Freezing one spin at a time: a lower bound for an acyclic C₁₃H₁₅ anion in the Hubbard model

The neutral parent is C₁₃H₁₅, with the SMILES [CH2]C(=CC(=C)C=C)C=C(C=C)C=C. Its 13 carbons, numbered in that order, have one π orbital each, and the 12 bonds are 1–2–3–4–5, 6–7, 8–9–10–11, 12–13, 2–8, 4–6 and 9–12. The Hamiltonian is H = −t Σ hᵢⱼ + U Σ nᵢ↑nᵢ↓, where hᵢⱼ = Σσ (c†ᵢσ cⱼσ + h.c.) hops along a bond. Here t = 1 and U = 4, so energies are in units of t.

We bound E₀, the lowest energy of this finite lattice model with 14 π electrons, from below using only 13×13 matrices.

Bounds are rounded outwards (lower ones down, upper ones up), unless marked “about”. Gaps and percentages come from the printed numbers.

The Hückel levels are ±2.1549, ±1.8901, ±1.4454, ±1, ±0.7294, ±0.4034 and 0, so 14 free electrons close a shell below a gap of 0.4034. Minimizing the one-body part and the interaction separately gives about −11.25. From above, the best determinant found, with Sᶻ = 1, gives −2.418 and a matrix-product state of bond dimension 200 gives E₀ ≤ −4.049, a correlation energy of 1.631.

Every multiplet has a state with seven electrons of each spin. Write H = H↑ + H↓, where H↑ has the up spins' one-body terms and half of the interaction. The down electrons don't move in H↑ (a Falicov–Kimball model), so its minimum is found by freezing them on seven atoms, raising those by 2, and filling the lowest seven levels. H↓ has the same minimum. There are 1,716 patterns, in 1,044 symmetry classes, and all were bounded in interval arithmetic in 0.1 s. These are the lowest eight and the highest two. A bond is cut if just one of its ends holds a frozen electron.

frozen on | equivalent patterns | bonds cut | moving electrons there | energy ≥
{2, 4, 7, 9, 10, 11, 13} | 2 | 10 | 1.86 | −2.6343
{2, 4, 6, 7, 9, 11, 13} | 1 | 10 | 1.86 | −2.6243
{2, 4, 7, 8, 9, 10, 12} | 1 | 8 | 1.82 | −2.5880
{1, 2, 4, 7, 8, 10, 12} | 1 | 10 | 1.85 | −2.5594
{2, 4, 7, 9, 10, 11, 12} | 2 | 9 | 1.84 | −2.5568
{2, 4, 7, 8, 9, 11, 12} | 2 | 9 | 1.86 | −2.5416
{2, 4, 7, 8, 9, 11, 13} | 1 | 10 | 1.88 | −2.5391
{2, 4, 5, 6, 9, 11, 13} | 1 | 10 | 1.85 | −2.5349
{3, 4, 5, 6, 7, 10, 11} | 2 | 2 | 2.20 | −1.4085
{1, 2, 3, 4, 5, 6, 7} | 1 | 1 | 2.06 | −1.3903

With {2, 4, 7, 9, 10, 11, 13} frozen, the filled levels are −1.334, −1.037, −0.701, −0.244, −0.118, 0 and 0.800, and the next is 2.082. Before rounding, the filled levels add up to the table's first energy, so E₀ ≥ 2×(−2.6343) = −5.2686. That closes 83% of the distance from −11.25 to the upper bound and leaves 75% of the correlation energy.

Nothing yet makes the frozen and the moving electrons share one density, as the two spins do at Sᶻ = 0 in any multiplet. Adding Σ wᵢ(nᵢ↑ − nᵢ↓) to H↑ and subtracting it from H↓ leaves H unchanged, and keeps the halves mirror images. A moving electron now pays wᵢ and a frozen one −wᵢ. The table gives mean densities per spin and atom for the pattern above, each rounded on its own, and tuned values of w, with w₁ = 0.

equivalent atoms | frozen | moving | trial state | w
1 | 0 | 0.91 | 0.57 | 0
2 | 1 | 0.24 | 0.57 | −0.18
3 | 0 | 0.85 | 0.61 | −0.05
4 | 1 | 0.23 | 0.57 | −0.17
5 | 0 | 0.90 | 0.56 | 0
6 | 0 | 0.82 | 0.52 | −0.13
7 | 1 | 0.12 | 0.52 | −0.06
8 | 0 | 0.85 | 0.52 | −0.07
9 | 1 | 0.27 | 0.53 | −0.15
10, 12 | 1/2 | 0.66 | 0.51 | −0.13
11, 13 | 1 | 0.24 | 0.51 | −0.05

lowest patterns now | bonds cut | filled levels' sum ≥ | Σw over the pattern | energy ≥
{3, 5, 6, 8, 10, 11, 12} | 10 | −2.9528 | −0.56 | −2.3928
{3, 5, 6, 7, 8, 10, 12} | 10 | −2.9608 | −0.57 | −2.3908
{3, 4, 5, 6, 8, 10, 12} | 8 | −3.0698 | −0.68 | −2.3898
{1, 3, 6, 8, 10, 11, 12} | 10 | −2.9484 | −0.56 | −2.3884
{2, 3, 5, 6, 8, 10, 12} | 10 | −3.0782 | −0.69 | −2.3882
{1, 2, 4, 7, 8, 10, 12} | 10 | −3.1268 | −0.74 | −2.3868

So E₀ ≥ 2×(−2.3928) = −4.7856, and the gap shrinks by 40%, to 45% of the correlation energy. For other U and electron numbers N the same steps give:

U | N | a lowest pattern at w = 0 | bonds cut | E₀ ≥ | with tuned w | E₀ ≤ (determinant)
−4 | 14 | {1, 3, 5, 6, 8, 10, 12} | 12 | −36.004 | −35.757 | −33.570
0.5 | 14 | {2, 4, 7, 9, 10, 11, 13} | 10 | −13.583 | −13.442 | −13.332
2 | 14 | {2, 4, 7, 9, 10, 11, 13} | 10 | −9.467 | −9.067 | −7.767
8 | 14 | {2, 4, 7, 8, 9, 10, 12} | 8 | 0.952 | 1.416 | 4.018
16 | 14 | {2, 4, 7, 8, 9, 10, 12} | 8 | 10.479 | 10.927 | 13.141
4 | 12 | {1, 3, 5, 6, 8, 10} | 10 | −9.269 | −8.786 | −6.418
4 | 16 | {2, 3, 4, 6, 7, 9, 10, 12} | 6 | 0.878 | 1.790 | 4.213